An angle-dependent inverse-square term in three dimensions

(a) In polar coordinates in three dimensions, let K = −∇² − 1/r + V(θ)/r² with V = 1 − 10 cos θ + 2 cos³θ (ħ²/2m = 1). Decide whether K is bounded below on states with L_z = 2, and if so enclose its lowest energy E₀ there.
(b) As in (a), with V = 1 − 10 cos θ + 10 cos³θ.

Bounds are rounded outwards (lower ones down, upper ones up). Gaps and percentages come from the rounded numbers as printed.

(a) Let Λ be the lowest level with L_z = 2 of the angular operator H = L² + V. The radial problem has Λ/r², so by Hardy's inequality K is bounded below in this sector if Λ > −1/4, and not if Λ < −1/4. Writing ψ = f(θ) sin²θ e^(2iϕ) turns H into −Δ + V on f, where Δf = f″ + 5f′ cot θ, with weight sin⁵θ, and V gains the constant 6. With c = cos θ ∈ [−1, 1] and the constant 6 included, V = 2c³ − 10c + 7.

For real W(θ), integrating ‖f′ + Wf‖² by parts gives H = A†A + U, with A = d/dθ + W and U = V + div W − W², where div W = W′ + 5W cot θ. As A†A ≥ 0, Λ ≥ inf U, and a number lies under U if the difference can be written with no negative term. With W = (bc + a) sin θ, U = b²c⁴ + (2ab + 2)c³ + (a² − b² + 7b)c² + (−2ab + 6a − 10)c − a² − b + 7, and inf U is largest near a = 1.40 and b = −0.257. For W = (11/8 − c/4) sin θ,
  div W = −7c²/4 + 33c/4 + 1/4 and W² = −c⁴/16 + 11c³/16 − 117c²/64 − 11c/16 + 121/64
  U = c⁴/16 + 21c³/16 + 5c²/64 − 17c/16 + 343/64
  U − 5 = (c − 1/2)²[(c + 1)(c/16 + 21/16) + 7/64] + (1/64)(c + 1/2)² ≥ 0
so Λ ≥ 5.

Take f = 1 + 3c/2 + 3c²/4, so that f′ = (−3c/2 − 3/2) sin θ. Averaging over the normalized measure, ⟨cⁿ⁺²⟩/⟨cⁿ⟩ = (n + 1)/(n + 7) and odd moments vanish, so ⟨c²⟩ = 1/7, ⟨c⁴⟩ = 1/21 and ⟨c⁶⟩ = 5/231. Then
  norm = ⟨9c⁴/16 + 9c³/4 + 15c²/4 + 3c + 1⟩ = 3/112 + 15/28 + 1 = 25/16
  kinetic = ⟨−9c⁴/4 − 9c³/2 + 9c/2 + 9/4⟩ = −3/28 + 9/4 = 15/7
  potential = ⟨9c⁷/8 + 9c⁶/2 + 15c⁵/8 − 201c⁴/16 − 79c³/4 − 15c²/4 + 11c + 7⟩ = 15/154 − 67/112 − 15/28 + 7 = 7347/1232
and Λ ≤ (15/7 + 7347/1232)/(25/16) = 9987/1925 < 5.18806.

So K is bounded below in this sector. Its Friedrichs extension has E₀ = −1/(1 + 2√(Λ + 1/4))², which increases with Λ: E₀ ≥ −1/(1 + 2√(21/4))² = −1/(1 + √21)² > −0.03209 and E₀ ≤ −1/(1 + 2√(41873/7700))² < −0.03117.

So −0.03209 ≤ E₀ ≤ −0.03117, a gap of 2.9% of the binding energy. Numerically (uncertified) E₀ ≈ −0.031203. On the same scale the lower bound misses it by 2.8%, and the upper by 0.11%.

(b) With c = cos θ ∈ [−1, 1] and the constant 6 included, V = 10c³ − 10c + 7.

With W = (kc² + bc + a) sin θ, U = k²c⁶ + 2bkc⁵ + (2ak + b² − k²)c⁴ + (2ab − 2bk + 8k + 10)c³ + (a² − 2ak − b² + 7b)c² + (−2ab + 6a − 2k − 10)c − a² − b + 7, and inf U is largest near a = 1.08, b = −0.182 and k = −1.08. For W = (−21c²/20 − 7c/40 + 21/20) sin θ,
  div W = −42c³/5 − 49c²/40 + 42c/5 + 7/40 and W² = −441c⁶/400 − 147c⁵/400 + 5243c⁴/1600 + 147c³/200 − 5243c²/1600 − 147c/400 + 441/400
  U = 441c⁶/400 + 147c⁵/400 − 5243c⁴/1600 + 173c³/200 + 3283c²/1600 − 493c/400 + 2429/400
  U − 47/8 = (c − 1/3)²[(c + 1)[(c − 7/8)²(441c/400 + 3087/1600) + (15713/102400 − 3381c/25600)] + 9/320] + (19/1440 − 17c/1440) ≥ 0
so Λ ≥ 47/8 = 5.875.

Take f = 1 + c + c²/4, so that f′ = (−c/2 − 1) sin θ. Averaging over the normalized measure, ⟨cⁿ⁺²⟩/⟨cⁿ⟩ = (n + 1)/(n + 7) and odd moments vanish, so ⟨c²⟩ = 1/7, ⟨c⁴⟩ = 1/21 and ⟨c⁶⟩ = 5/231. Then
  norm = ⟨c⁴/16 + c³/2 + 3c²/2 + 2c + 1⟩ = 1/336 + 3/14 + 1 = 409/336
  kinetic = ⟨−c⁴/4 − c³ − 3c²/4 + c + 1⟩ = −1/84 − 3/28 + 1 = 37/42
  potential = ⟨5c⁷/8 + 5c⁶ + 115c⁵/8 + 247c⁴/16 − 3c³/2 − 19c²/2 + 4c + 7⟩ = 25/231 + 247/336 − 19/14 + 7 = 7991/1232
and Λ ≤ (37/42 + 7991/1232)/(409/336) = 27229/4499 < 6.05224.

So K is bounded below in this sector. Its Friedrichs extension has E₀ = −1/(1 + 2√(Λ + 1/4))², which increases with Λ: E₀ ≥ −1/(1 + 2√(49/8))² = −1/(1 + 7√2/2)² > −0.02825 and E₀ ≤ −1/(1 + 2√(113415/17996))² < −0.02758.

So −0.02825 ≤ E₀ ≤ −0.02758, a gap of 2.4% of the binding energy. Numerically (uncertified) E₀ ≈ −0.027665. On the same scale the lower bound misses it by 2.1%, and the upper by 0.31%.